Excited levels of a three-quarter-power potential for charmonium, bounded by tangent power laws

In the continuum in three dimensions, H = −0.625∇² + V(r), in GeV and GeV⁻¹, for two quarks of mass 1.6, with V(r) = −0.6/r^(3/4) + 0.3r^(3/4). A level (n,ℓ) has n radial nodes and angular momentum ℓ. Bound (0,5), (1,4), (2,2), (3,1), (2,3), (1,5), (0,8), (6,0) and (0,20), with errors relative to each level's kinetic energy.

Bounds are rounded outwards (lower ones down, upper ones up). Errors and gaps come from the printed numbers.

Here V′ = 0.225(2 + r^(3/2))/r^(7/4) is positive, and V″ = −0.05625(14 + r^(3/2))/r^(11/4). If V is a convex function of h(r), each tangent c + a h lies below V and bounds every level from below, by min–max. Concavity gives upper bounds. Any contact radius t is valid. The tables round the best t, and give the tangent's a and c, the level in the potential a h, and the bound that results. Errors are measured from the middle of the node count's intervals, in the last table.

For h = −1/r, rV″ + 2V′ = 0.05625(2 + 7r^(3/2))/r^(7/4) is positive, so V is convex in h. Then a = 0.45t^(1/4) + 0.225t^(7/4) and c = 0.525t^(3/4) − 0.15/t^(3/4). The Coulomb levels give E ≥ c − 0.4a²/N², with N = n + ℓ + 1. This is best where t³V′ = 0.225t^(5/4) (2 + t^(3/2)) equals 1.25N².
level | N | t | a | c | level of a h | lower | error
(0,5) | 6 | 6.6 | 6.836 | 2.1254 | −0.5192 | 1.606 | 9.9%
(1,4) | 6 | 6.6 | 6.836 | 2.1254 | −0.5192 | 1.606 | 28%
(2,2) | 5 | 5.7 | 5.42643 | 1.89605 | −0.47114 | 1.424 | 51%
(3,1) | 5 | 5.7 | 5.42643 | 1.89605 | −0.47114 | 1.424 | 67%
(2,3) | 6 | 6.6 | 6.836 | 2.1254 | −0.5192 | 1.606 | 44%
(1,5) | 7 | 7.4 | 8.2125 | 2.3221 | −0.5506 | 1.771 | 25%
(0,8) | 9 | 9 | 11.302 | 2.6991 | −0.6308 | 2.068 | 6.9%
(6,0) | 7 | 7.4 | 8.2125 | 2.3221 | −0.5506 | 1.771 | 85%
(0,20) | 21 | 16.9 | 32.607 | 4.3580 | −0.9644 | 3.393 | 3.1%

For h = r², rV″ − V′ = −0.05625(22 + 5r^(3/2))/r^(7/4) is negative, so V is concave in h. Then a = 0.1125(2 + t^(3/2))/t^(11/4) and c = 0.1875t^(3/4) − 0.825/t^(3/4). The oscillator gives E ≤ c + M√(0.625a), with M = 4n + 2ℓ + 3. This is best where t³V′ = 0.225t^(5/4) (2 + t^(3/2)) equals 0.3125M².
level | M | t | a | c | level of a h | upper | error
(0,5) | 13 | 7 | 0.0109475 | 0.6152 | 1.0753 | 1.691 | 6.1%
(1,4) | 15 | 7.8 | 0.0094228 | 0.6984 | 1.1511 | 1.850 | 16%
(2,2) | 15 | 7.8 | 0.0094228 | 0.6984 | 1.1511 | 1.850 | 26%
(3,1) | 17 | 8.6 | 0.0082447 | 0.7773 | 1.2203 | 1.998 | 31%
(2,3) | 17 | 8.6 | 0.0082447 | 0.7773 | 1.2203 | 1.998 | 22%
(1,5) | 17 | 8.6 | 0.0082447 | 0.7773 | 1.2203 | 1.998 | 13%
(0,8) | 19 | 9.4 | 0.0073094 | 0.8529 | 1.2842 | 2.138 | 4.1%
(6,0) | 27 | 12.2 | 0.0051656 | 1.0976 | 1.5341 | 2.632 | 33%
(0,20) | 43 | 17.2 | 0.0033018 | 1.4859 | 1.9534 | 3.440 | 1.7%

For h = r, V″ = −0.05625(14 + r^(3/2))/r^(11/4) is negative, so V is concave in h. Then a = 0.225(2 + t^(3/2))/t^(7/4) and c = 0.075t^(3/4) − 1.05/t^(3/4). By scaling, E ≤ c + 0.625ε(1.6a)^(2/3), where ε is a node-count bound for −∇² + r.
level | ε | t | a | c | level of a h | upper | error
(0,5) | 6.4931 | 6.9 | 0.15414 | 0.0727 | 1.5960 | 1.669 | 2.0%
(1,4) | 6.9993 | 7.5 | 0.14920 | 0.1082 | 1.6834 | 1.792 | 5.2%
(2,2) | 6.8689 | 7.4 | 0.149973 | 0.1025 | 1.6578 | 1.761 | 9.7%
(3,1) | 7.4057 | 8 | 0.14561 | 0.1360 | 1.7525 | 1.889 | 12%
(2,3) | 7.5047 | 8.1 | 0.14494 | 0.1414 | 1.7705 | 1.912 | 7.7%
(1,5) | 7.637 | 8.3 | 0.143647 | 0.1520 | 1.7909 | 1.943 | 4.2%
(0,8) | 8.3982 | 9.3 | 0.137929 | 0.20225 | 1.91683 | 2.1191 | 1.1%
(6,0) | 10.041 | 11.3 | 0.12918 | 0.2919 | 2.1938 | 2.486 | 13%
(0,20) | 14.553 | 17.1 | 0.113775 | 0.50581 | 2.92153 | 3.4274 | 0.43%

A validated node count gives the true levels. They are shown with the gap between the best bounds above, the uncertified kinetic energy and mean radius, and the local power 1 + rV″/V′ there:
level | E between | envelope gap | ⟨T⟩ | ⟨r⟩ | power
(0,5) | 1.6584 and 1.6585 | 12% | 0.532 | 6.91 | 0.60
(1,4) | 1.7629 and 1.7630 | 33% | 0.560 | 7.53 | 0.62
(2,2) | 1.7074 and 1.7075 | 61% | 0.554 | 7.36 | 0.61
(3,1) | 1.8180 and 1.8181 | 79% | 0.586 | 8.01 | 0.63
(2,3) | 1.8667 and 1.8668 | 52% | 0.589 | 8.16 | 0.63
(1,5) | 1.9178 and 1.9179 | 29% | 0.596 | 8.33 | 0.63
(0,8) | 2.11190 and 2.11191 | 8.0% | 0.639 | 9.27 | 0.65
(6,0) | 2.3935 and 2.3936 | 98% | 0.731 | 11.3 | 0.67
(0,20) | 3.42322 and 3.42323 | 3.5% | 0.973 | 17.1 | 0.71

Of the eight steps between these levels in order of energy, the envelopes prove (1,5) < (0,8) and (6,0) < (0,20). Convexity in −1/r itself (Baumgartner–Grosse–Martin) puts (1,4) above (0,5), (2,3) above (1,4) and (3,1) above (2,2), in fact by 0.10, 0.10 and 0.11. Concavity in r² puts (2,2) below (1,4), (3,1) below (2,3) and (2,3) below (1,5), in fact by 0.056, 0.049 and 0.051.